Zero-point isotope shift between ²³Na⁶³Cu and ²³Na⁶⁵Cu

The ¹Σ⁺ state of ²³Na⁶³Cu, not rotating, is modelled in cm⁻¹ on the whole line by

H = −0.8473711 d²/dx² + V, V = 12490y² − 200y³ + 2100y⁴ − 200y⁵, y = 1 − e⁻ˣ < 1.

Here x = 0.92(r − 2.582) for a bond length r in Å, and the reduced mass 16.83831 u gives the kinetic coefficient K = 0.8473711. V was fitted to CCSD(T)/def2-TZVPP energies from 2.22 to 3.10 Å (rms error 1 cm⁻¹ about its unrounded minimum) and made to keep a single well outside that range; the rounded numbers define H.

For ²³Na⁶⁵Cu (reduced mass 16.97812 u) V is the same and K = 0.8403932. With E(K) the lowest eigenvalue, bound Δ = E(0.8473711) − E(0.8403932), and the rms spread of r in ²³Na⁶³Cu. All claims are about this model, not about experiment.

Bounds, including derived ones and any figure marked "at least", are rounded outwards (lower ones down, upper ones up). Percentages of Δ come from the printed bounds, and ⟨V⟩ is the printed upper bound less the kinetic energy.

Sturm's theorem gives V ≥ 12501(y − 3×10⁻⁵)² − 0.031, a Morse curve, so at each K used below

E(K) ≥ 0.99997√(12501K) − K/4 − 0.031.

This is 102.6763 for ²³Na⁶³Cu and 102.2534 for ²³Na⁶⁵Cu. The state exp(−px − be⁻ˣ) has kinetic energy Kp/2. For ²³Na⁶³Cu, p = 121.19 and b = 121.7 give 51.346452 and ⟨V⟩ ≈ 51.421540, so E ≤ 102.767992, with energy variance 0.06588. For ²³Na⁶⁵Cu, p = 121.69 and b = 122.2 give 51.133724 and ⟨V⟩ ≈ 51.210707, so E ≤ 102.344431, with energy variance 0.06465. From V ≥ 12500y² − 1, the next levels are at least 305.8 and 304.5. Temple's inequality subtracts 0.06588/203.03 and 0.06465/202.16, leaving the lower bounds 102.767667 and 102.344110.

Subtracting gives 0.33 ≤ Δ ≤ 0.52 with the Morse bound. But H is linear in K, so E(K) is concave, and the slope Δ/0.0069779 lies between those of chords reaching a distance h further out on either side, to fictitious masses. Errors in E are then multiplied by 0.0069779/h, while curvature costs more as h grows. With h = 0.1, the Morse formula gives E(0.9473711) ≥ 108.5548 and E(0.7403932) ≥ 95.9873, so

(108.5548 − 102.767992)/0.1 ≤ Δ/0.0069779 ≤ (102.344431 − 95.9873)/0.1, or 0.403 ≤ Δ ≤ 0.444.

The table repeats this with three grades of bound on E, each also calculated at the fictitious masses. The last multiplies the trial state by a sextic in y (5 ms per mass), which gives [102.7678964, 102.7678965] and [102.3443372, 102.3443373] for the two real ones.

Δ from | Morse | Temple | Temple, 7 functions
subtraction | [0.33, 0.52] | [0.42323, 0.42389] | [0.4235591, 0.4235593]
h = 0.4 | [0.37, 0.50] | [0.38, 0.50] | [0.38, 0.50]
h = 0.1 | [0.403, 0.444] | [0.410, 0.438] | [0.410, 0.438]
h = 0.03 | [0.396, 0.449] | [0.4189, 0.4284] | [0.4189, 0.4284]
h = 0.008 | [0.34, 0.51] | [0.4213, 0.4258] | [0.4216, 0.4255]
h = 0.002 | [0.10, 0.75] | [0.4212, 0.4259] | [0.4224, 0.4247]

With the Morse bound, chords at h = 0.1 narrow the width from 45% of Δ to 9.7%. With Temple's, subtraction (0.16% of Δ) beats the best chords (1.1%, at h = 0.008). With 7 functions, subtraction (4.7×10⁻⁵% of Δ) beats the best chords (0.54%, at h = 0.002). The table's best ends give 0.4235591 ≤ Δ ≤ 0.4235593 cm⁻¹. The harmonic rule √12490·(√0.8473711 − √0.8403932) = 0.424459 is too high by at least 0.00089; less the Morse term 0.0069779/4 it is 0.422715, too low by at least 0.00084.

The slope dE/dK is ⟨−d²/dx²⟩. Chords to K = 0.8473711 ± 0.0008, with 11 functions, put it between 60.56 and 60.589, so Heisenberg's inequality gives Var x ≥ 1/(4·60.589). In the other direction, the sum rule Σₙ(Eₙ − E₀)|x₀ₙ|² = 0.8473711 gives Var x ≤ 0.8473711/(E₁ − E₀). From V ≥ 12600y² − 3, E₂ ≥ 508, and Lehmann's method with 10 functions proves E₁ − E₀ ≥ 204.44. Dividing by the scale 0.92 Å⁻¹, the rms spread of r in ²³Na⁶³Cu lies in [6.982, 6.998] pm. A grid solution has 6.990 pm, with 0.43% of the sum rule beyond n = 1 (both uncertified). The harmonic value 6.97549 pm is too low by at least 0.0065 pm.

Gaps and ratios use the printed bounds unless stated. Intermediate decimals and uncertified values are each rounded from full precision.